Two-sided bounds on the four lowest ¹P° levels of Si¹²⁺

Two electrons move in continuous space around a fixed nucleus of charge 14. In atomic units,
H = p₁²/2 + p₂²/2 − 14/r₁ − 14/r₂ + 1/r₁₂.
The ¹P° sector has L = 1, odd parity and symmetry in the positions of 1 and 2. Its continuum starts at E∞ = −98, the 1s energy of Si¹³⁺. Enclose its lowest levels E₁ ≤ E₂ ≤ E₃ ≤ E₄, relative to the binding energies Bₖ = E∞ − Eₖ.

Bounds and the final ranges are rounded outwards (lower ends down, upper ends up). Gaps, shortfalls and percentages in the text come from the printed numbers, unless stated otherwise.

Dropping the repulsion. Removing the positive term 1/r₁₂ lowers every level and leaves the hydrogenic energies −98/n₁² − 98/n₂², of which those with both particles above 1s lie in the continuum. So E₁ ≥ −122.500 (1s2p), E₂ ≥ −108.889 (1s3p), E₃ ≥ −104.125 (1s4p), E₄ ≥ −101.920 (1s5p) and E₅ ≥ −100.723 (1s6p). These products are symmetrized. The radial functions begin 1s ∝ exp(−14r), 2p ∝ r exp(−7r), 3p ∝ r(1 − (7/3)r) exp(−(14/3)r), 4p ∝ r(1 − 3.5r + 2.45r²) exp(−3.5r) and 5p ∝ r(1 − 4.2r + 4.704r² − 1.46r³) exp(−2.8r).

Bazley's projection. Part of the repulsion can be put back: summed over the lowest j of these states, Cauchy–Schwarz gives 1/r₁₂ ≥ Σ |m⟩(D⁻¹)ₘₙ⟨n| with Dₘₙ = ⟨m|r₁₂|n⟩. For 1s2p, 1s3p, 1s4p and 1s5p,
D ≈ [0.365, −0.127, −0.0532, −0.0322; −0.127, 0.899, −0.268, −0.109; −0.0532, −0.268, 1.65, −0.455; −0.0322, −0.109, −0.455, 2.61],
D⁻¹ ≈ [2.95, 0.487, 0.199, 0.0914; 0.487, 1.27, 0.250, 0.103; 0.199, 0.250, 0.690, 0.133; 0.0914, 0.103, 0.133, 0.412],
whose diagonal keeps 81%, 80%, 78% and 73% of their mean repulsions 3.64, 1.59, 0.887 and 0.566. Adding such a matrix, unrounded, to the j energies and diagonalizing gives the bounds below, for some of the j tried. States left out keep their energies, and are named in brackets where they set a bound.
j | up to | E₁ ≥ | E₂ ≥ | E₃ ≥ | E₄ ≥ | E₅ ≥
1 | 1s2p | −119.760 | −108.889 (1s3p) | −104.125 (1s4p) | −101.920 (1s5p) | −100.723 (1s6p)
2 | 1s3p | −119.633 | −107.706 | −104.125 (1s4p) | −101.920 (1s5p) | −100.723 (1s6p)
4 | 1s5p | −119.577 | −107.619 | −103.427 | −101.496 | −100.723 (1s6p)
5 | 1s6p | −119.567 | −107.609 | −103.413 | −101.473 | −100.427
6 | 1s7p | −119.562 | −107.603 | −103.406 | −101.464 | −100.411
17 | 1s18p | −119.548 | −107.589 | −103.393 | −101.450 | −100.394

Temple and Lehmann. Take the bound on E₅ as ρ = −100.394. No level lies between E₄ and ρ, so (H − E₄)(H + 100.394) ≥ 0. Any ψ with ⟨H⟩ < −100.394 and variance σ² then gives E₄ ≥ ⟨H⟩ − σ²/(−100.394 − ⟨H⟩). Temple's bound uses the fourth Rayleigh–Ritz function, and Lehmann's the function that maximizes the right-hand side, among
ψ = [w₂P(Ω) + w₁P(Ω − 2)] exp(−14r₁ − 2.6r₂) + w₂P(Ω − 2) exp(−16r₁ − 16r₂) + (1 ↔ 2),
where wⱼ = xⱼ + iyⱼ, and each P(n) is any polynomial of degree n in r₁, r₂, r₁₂ (absent for n < 0). For φ = w₂ exp(−14r₁ − 2.6r₂), with θᵢ the angle at particle i,
Hφ/φ ≈ −101.38 − 8.8/r₂ + 1/r₁₂,
[H, r₁₂]φ/φ ≈ −3/r₁₂ + 14 cos θ₁ + 2.6 cos θ₂ + w₁/(w₂r₁₂),
so a factor 1 + 0.5r₁₂ cancels φ's pole at r₁₂ = 0. The table gives the Ritz upper bound, that function's variance, the two lower bounds, and the gap from Lehmann to Ritz.
Ω | terms | Ritz | σ² | Temple | Lehmann | gap/B₄ | seconds
1 | 4 | 19.3 | 34400 | – | – | – | 0.02
2 | 12 | −56.6 | 8440 | – | – | – | 0.06
3 | 28 | −101.3747 | 0.0664 | −101.443 | −101.430 | 0.016 | 0.1
4 | 55 | −101.3749 | 0.00908 | −101.3842 | −101.3808 | 0.0017 | 0.3
5 | 96 | −101.374923 | 9.30e-4 | −101.37588 | −101.37543 | 1.5e-4 | 0.7
6 | 154 | −101.3749248 | 9.06e-5 | −101.375018 | −101.374967 | 1.3e-5 | 2
7 | 232 | −101.3749249 | 1.67e-5 | −101.374942 | −101.3749327 | 2.3e-6 | 5
Up to Ω = 2 the Ritz value exceeds −100.394, so no lower bound is given. Interval arithmetic certifies −101.3749327 ≤ E₄ ≤ −101.3749249, and the upper bound gives the scale B₄ ≈ 3.375.

A certificate of 11 terms:
ψ = (1 − 3.898r₂ + 4.056r₂² − 1.173r₂³ + 0.00007717r₁₂³) w₂ exp(−14r₁ − 2.6r₂) + (−0.009016r₂ + 0.009471r₁₂) w₁ exp(−14r₁ − 2.6r₂) + (−0.01577 − 0.8985r₂ − 0.1051r₁ + 0.8455r₁₂) w₂ exp(−16r₁ − 16r₂) + (1 ↔ 2)
has ⟨H⟩ ≈ −101.3749 and σ² ≈ 0.0568. Subtracting 0.0568/0.9809 gives E₄ ≥ −101.433, which is 0.017 B₄ short of the upper bound. Refitting without each term in turn, with unrounded coefficients, multiplies the shortfall by 26, 27, 29, 32, 1.0, 1.1, 1.1, 1.0, 1.3, 1.0, 3.3.

Where the slack in E₄ is. By quadrature, each range of the larger distance holds these shares of the Ritz function's probability and variance:
max(r₁, r₂) | probability at Ω = 5 | σ² at Ω = 3 | σ² at Ω = 5
below 0.04 | < 0.1% | 1.4% | 4.2%
0.04 to 0.3 | 1.6% | 91.5% | 75.1%
0.3 to 3 | 49.6% | 7.0% | 20.1%
3 to 7 | 48.8% | 0.1% | 0.6%
above 7 | < 0.1% | < 0.1% | < 0.1%

Level 3. The lower bound on E₄, rounded down, now serves as ρ = −101.38, with
ψ = [w₂P(Ω) + w₁P(Ω − 2)] exp(−14r₁ − 4.2r₂) + w₂P(Ω − 2) exp(−16r₁ − 16r₂) + (1 ↔ 2). Its first term has Hφ/φ ≈ −106.82 − 5.6/r₂ + 1/r₁₂.
Ω | terms | Ritz | σ² | Temple | Lehmann | gap/B₃ | seconds
1 | 4 | −6.0 | 4560 | – | – | – | 0.02
2 | 12 | −102.1 | 47.9 | −169 | −107.5 | 1.0 | 0.07
3 | 28 | −103.18 | 5.01 | −106.0 | −103.44 | 0.049 | 0.2
4 | 55 | −103.265 | 0.534 | −103.55 | −103.278 | 0.0025 | 0.3
5 | 96 | −103.27075 | 0.0299 | −103.287 | −103.27129 | 1.0e-4 | 0.8
6 | 154 | −103.270968 | 0.00128 | −103.27165 | −103.271000 | 6.1e-6 | 2
7 | 232 | −103.2709751 | 5.42e-5 | −103.271004 | −103.2709801 | 9.5e-7 | 5
Up to Ω = 1 the Ritz value exceeds −101.38, so no lower bound is given. So −103.2709801 ≤ E₃ ≤ −103.2709751, and the upper bound gives the scale B₃ ≈ 5.271.

A certificate of 10 terms:
ψ = (1 − 1.4r₂ + 0.081r₁₂ − 4.3r₂² − 0.12r₁₂² + 4.4r₂³ + 0.07r₂r₁₂²) w₂ exp(−14r₁ − 4.2r₂) + (0.18 + 0.58r₁ + 0.84r₁₂) w₂ exp(−16r₁ − 16r₂) + (1 ↔ 2)
has ⟨H⟩ ≈ −103.110 and σ² ≈ 0.678. Subtracting 0.678/1.73 gives E₃ ≥ −103.51, which is 0.045 B₃ short of the upper bound. Refitted without each term in turn, the shortfall grows by factors of 7.4, 1.8, 1.1, 6.4, 1.1, 18, 1.1, 1.5, 1.3, 1.6. With so few terms the bound is still weaker than Bazley's −103.393.

What mattered for E₃. With the space at Ω = 5 restricted in one way at a time, the unrounded bounds lie this far from the unrounded Ritz value at Ω = 7, in units of B₃:
restriction | terms | Ritz above | Lehmann below
full space | 96 | 4.1e-5 | 6.0e-5
without exp(−16r₁ − 16r₂) | 76 | 1.6e-4 | 0.0022
no r₁₂ in P | 41 | 2.1e-4 | 0.029
even powers of r₁₂ in P | 60 | 8.4e-5 | 0.021
P linear in r₁₂ | 68 | 4.6e-5 | 0.0028
P quadratic in r₁₂ | 84 | 4.1e-5 | 2.8e-4
only the factor w₂ | 76 | 4.1e-5 | 6.5e-5
exact cusps for each factor and exponential | 69 | 6.6e-5 | 4.9e-4

Level 2. The lower bound on E₃, rounded down, now serves as ρ = −103.28, with
ψ = [w₂P(Ω) + w₁P(Ω − 2)] exp(−14r₁ − 5.6r₂) + w₂P(Ω − 2) exp(−16r₁ − 16r₂) + (1 ↔ 2). Its first term has Hφ/φ ≈ −113.68 − 2.8/r₂ + 1/r₁₂.
Ω | terms | Ritz | σ² | Temple | Lehmann | gap/B₂ | seconds
1 | 4 | −105.7 | 42.5 | −124 | −120 | 1.5 | 0.02
2 | 12 | −107.27 | 5.76 | −108.8 | −107.57 | 0.032 | 0.07
3 | 28 | −107.3589 | 0.535 | −107.50 | −107.381 | 0.0024 | 0.1
4 | 55 | −107.3625 | 0.0221 | −107.3680 | −107.3641 | 1.7e-4 | 0.4
5 | 96 | −107.36263 | 0.00128 | −107.36295 | −107.36276 | 1.4e-5 | 0.9
6 | 154 | −107.362633 | 1.23e-4 | −107.362664 | −107.362648 | 1.6e-6 | 2
7 | 232 | −107.36263306 | 3.17e-5 | −107.3626409 | −107.3626366 | 3.8e-7 | 5
At Ω = 2, by the unrounded values, Lehmann gives up about 0.056 in ⟨H⟩ to cut σ² from 5.76 to 1.38. So −107.3626366 ≤ E₂ ≤ −107.36263306, and the upper bound gives the scale B₂ ≈ 9.363.

A certificate of 9 terms:
ψ = (1 − 1.45r₂ + 0.185r₁₂ + 0.0134r₁r₁₂ − 0.294r₁₂² − 3.69r₂³ + 0.195r₂r₁₂²) w₂ exp(−14r₁ − 5.6r₂) + (−0.0446 + 0.414r₁₂) w₂ exp(−16r₁ − 16r₂) + (1 ↔ 2)
has ⟨H⟩ ≈ −107.3507 and σ² ≈ 0.250. Subtracting 0.250/4.0707 gives E₂ ≥ −107.413, which is 0.0054 B₂ short of the upper bound. Refitted without each term in turn, the shortfall grows by factors of 47, 11, 1.8, 1.0, 1.6, 120, 1.3, 1.2, 1.4.

Lehmann's bound on E₂ at Ω = 5, with other proved values of ρ, each rounded down, and its shortfall from the upper bound −107.36263306:
level that ρ bounds, and how | ρ | E₂ ≥ | shortfall/B₂
E₃, no repulsion | −104.13 | −107.36280 | 1.8e-5
E₃, Bazley, j = 17 | −103.4 | −107.36277 | 1.5e-5
E₃, as above | −103.28 | −107.36276 | 1.4e-5
Lehmann's method can also skip a level. Bazley gives E₄ ≥ −101.45, and if (H − E)(H + 101.45) is negative on a two-dimensional space, then two levels lie in between, so E₂ > E. At Ω = 5 that gives E₂ ≥ −107.36273, and cuts the shortfall from 1.4e-5 to 1.0e-5 B₂.
Taking E∞ for ρ, as if no level lay between, would return −102.3, which exceeds the upper bound and is false.

Level 1. The lower bound on E₂, rounded down, now serves as ρ = −107.4, with
ψ = [w₂P(Ω) + w₁P(Ω − 2)] exp(−14r₁ − 8.5r₂) + w₂P(Ω − 2) exp(−16r₁ − 16r₂) + (1 ↔ 2). Its first term has Hφ/φ ≈ −134.125 + 3/r₂ + 1/r₁₂.
Ω | terms | Ritz | σ² | Temple | Lehmann | gap/B₁ | seconds
0 | 1 | −116 | 102 | −128 | −128 | 0.57 | 0.01
1 | 4 | −118.88 | 11.6 | −119.9 | −119.32 | 0.021 | 0.02
2 | 12 | −119.0139 | 0.735 | −119.078 | −119.033 | 9.1e-4 | 0.05
3 | 28 | −119.0169 | 0.0632 | −119.0224 | −119.0196 | 1.3e-4 | 0.1
4 | 55 | −119.016967 | 0.00751 | −119.01762 | −119.01732 | 1.7e-5 | 0.3
5 | 96 | −119.016971 | 0.00106 | −119.017063 | −119.017019 | 2.3e-6 | 0.8
6 | 154 | −119.0169714 | 1.83e-4 | −119.016988 | −119.0169792 | 3.7e-7 | 2
7 | 232 | −119.016971527 | 4.85e-5 | −119.0169758 | −119.0169734 | 8.9e-8 | 5
So −119.0169734 ≤ E₁ ≤ −119.016971527, and the upper bound gives the scale B₁ ≈ 21.02.

A certificate of 8 terms:
ψ = (1 + 2.7r₂ + 0.39r₁₂ − 0.94r₁r₂ + r₁r₁₂ − 0.42r₁₂² + 5.5r₂³) w₂ exp(−14r₁ − 8.5r₂) + (0.11) w₂ exp(−16r₁ − 16r₂) + (1 ↔ 2)
has ⟨H⟩ ≈ −119.0122 and σ² ≈ 0.356. Subtracting 0.356/11.6122 gives E₁ ≥ −119.043, which is 0.0012 B₁ short of the upper bound. Refitted without each term in turn, the shortfall grows by factors of 59, 20, 4.2, 1.8, 1.9, 2.4, 4.6, 1.5.

Uncertified moments of three trial functions for E₁, where a cusp is the mean logarithmic slope of ψ at contact:
function | Ritz, Ω = 2 | Lehmann, Ω = 2 | Ritz, Ω = 7
⟨r₁⟩ = ⟨r₂⟩ | 0.2463 | 0.2424 | 0.2469
⟨r₁₂⟩ | 0.3941 | 0.3865 | 0.3954
⟨1/r₁₂⟩ | 3.335 | 3.386 | 3.330
cusp in r₁ (Kato's value: −14) | −14.01 | −14.00 | −14.00

Larger spaces. Extra terms can go into a higher degree, or into tighter exponentials. With each ρ unchanged:
level | added to ψ | Ω | terms | Ritz | Lehmann | gap/Bₖ | seconds
E₁ | none | 9 | 460 | −119.016971534 | −119.016971760 | 1.1e-8 | 10
E₁ | w₂P(Ω − 3) exp(−48r₁ − 48r₂) | 9 | 544 | −119.016971534 | −119.016971546 | 5.7e-10 | 20
E₁ | w₂P(Ω − 3) exp(−48r₁ − 48r₂) + w₂P(Ω − 4) exp(−140r₁ − 140r₂) | 10 | 820 | −119.0169715348 | −119.0169715361 | 6.2e-11 | 60
E₂ | none | 9 | 460 | −107.36263306 | −107.36263351 | 4.8e-8 | 20
E₂ | w₂P(Ω − 3) exp(−48r₁ − 48r₂) | 9 | 544 | −107.362633066 | −107.362633087 | 2.2e-9 | 20
E₂ | w₂P(Ω − 3) exp(−48r₁ − 48r₂) + w₂P(Ω − 4) exp(−140r₁ − 140r₂) | 10 | 820 | −107.3626330665 | −107.3626330692 | 2.9e-10 | 60
E₃ | none | 9 | 460 | −103.27097527 | −103.27097587 | 1.1e-7 | 30
E₃ | w₂P(Ω − 3) exp(−48r₁ − 48r₂) | 9 | 544 | −103.270975270 | −103.270975300 | 5.7e-9 | 40
E₃ | w₂P(Ω − 3) exp(−48r₁ − 48r₂) + w₂P(Ω − 4) exp(−140r₁ − 140r₂) | 10 | 820 | −103.2709752709 | −103.2709752746 | 7.0e-10 | 100
E₄ | none | 9 | 460 | −101.37492491 | −101.37492584 | 2.8e-7 | 10
E₄ | w₂P(Ω − 3) exp(−48r₁ − 48r₂) | 9 | 544 | −101.374924918 | −101.374924973 | 1.6e-8 | 20
E₄ | w₂P(Ω − 3) exp(−48r₁ − 48r₂) + w₂P(Ω − 4) exp(−140r₁ − 140r₂) | 10 | 820 | −101.3749249182 | −101.3749249248 | 2.0e-9 | 60
Each level's first gap divided by its second is 19 for E₁, 22 for E₂, 19 for E₃ and 18 for E₄. The best bounds are −119.0169715361 ≤ E₁ ≤ −119.0169715348, −107.3626330692 ≤ E₂ ≤ −107.3626330665, −103.2709752746 ≤ E₃ ≤ −103.2709752709 and −101.3749249248 ≤ E₄ ≤ −101.3749249182.

Bazley's slack. At j = 17, with an eigenvector of about 0.999 1s2p − 0.043 1s3p − 0.014 1s4p − 0.0069 1s5p + …, the bound E₁ ≥ −119.548 falls short of the best upper bound by 0.025 B₁. By the unrounded bounds, adding the single state 2s2p recovers 0.11% of the shortfall, 2s3p 0.036%, 2p3s 0.0038%, 2p3d 0.99% and 3p3d 0.12%. Adding 3s3p recovers under 0.001%. These gains needn't add, and these states together recover 1.4%.

What follows. Far out, the outer electron feels −13/r, so B = 84.5/ν² defines an effective quantum number ν. One unit of energy is about 27.211 eV, and the approximate values come from the lower ends. The last 3 columns show how far each lower bound falls short of the best upper one, divided by that level's scale.
k | Bₖ | ≈ Bₖ in eV | ν | no repulsion | Bazley | Lehmann
1 | 21.0169715348 to 21.0169715361 | 572 | 2.0051 to 2.0052 | 0.17 | 0.025 | 6.2e-11
2 | 9.3626330665 to 9.3626330692 | 255 | 3.0042 to 3.0043 | 0.16 | 0.024 | 2.9e-10
3 | 5.2709752709 to 5.2709752746 | 143 | 4.0038 to 4.0039 | 0.16 | 0.023 | 7.0e-10
4 | 3.3749249182 to 3.3749249248 | 91.8 | 5.0037 to 5.0038 | 0.16 | 0.022 | 2.0e-9
A separate calculation by the same method puts the ¹S ground state between −187.4070499987 and −187.4070499986, so in this nonrelativistic model E₁ lies 68.3900784625 to 68.3900784639 above it, or about 1861 eV.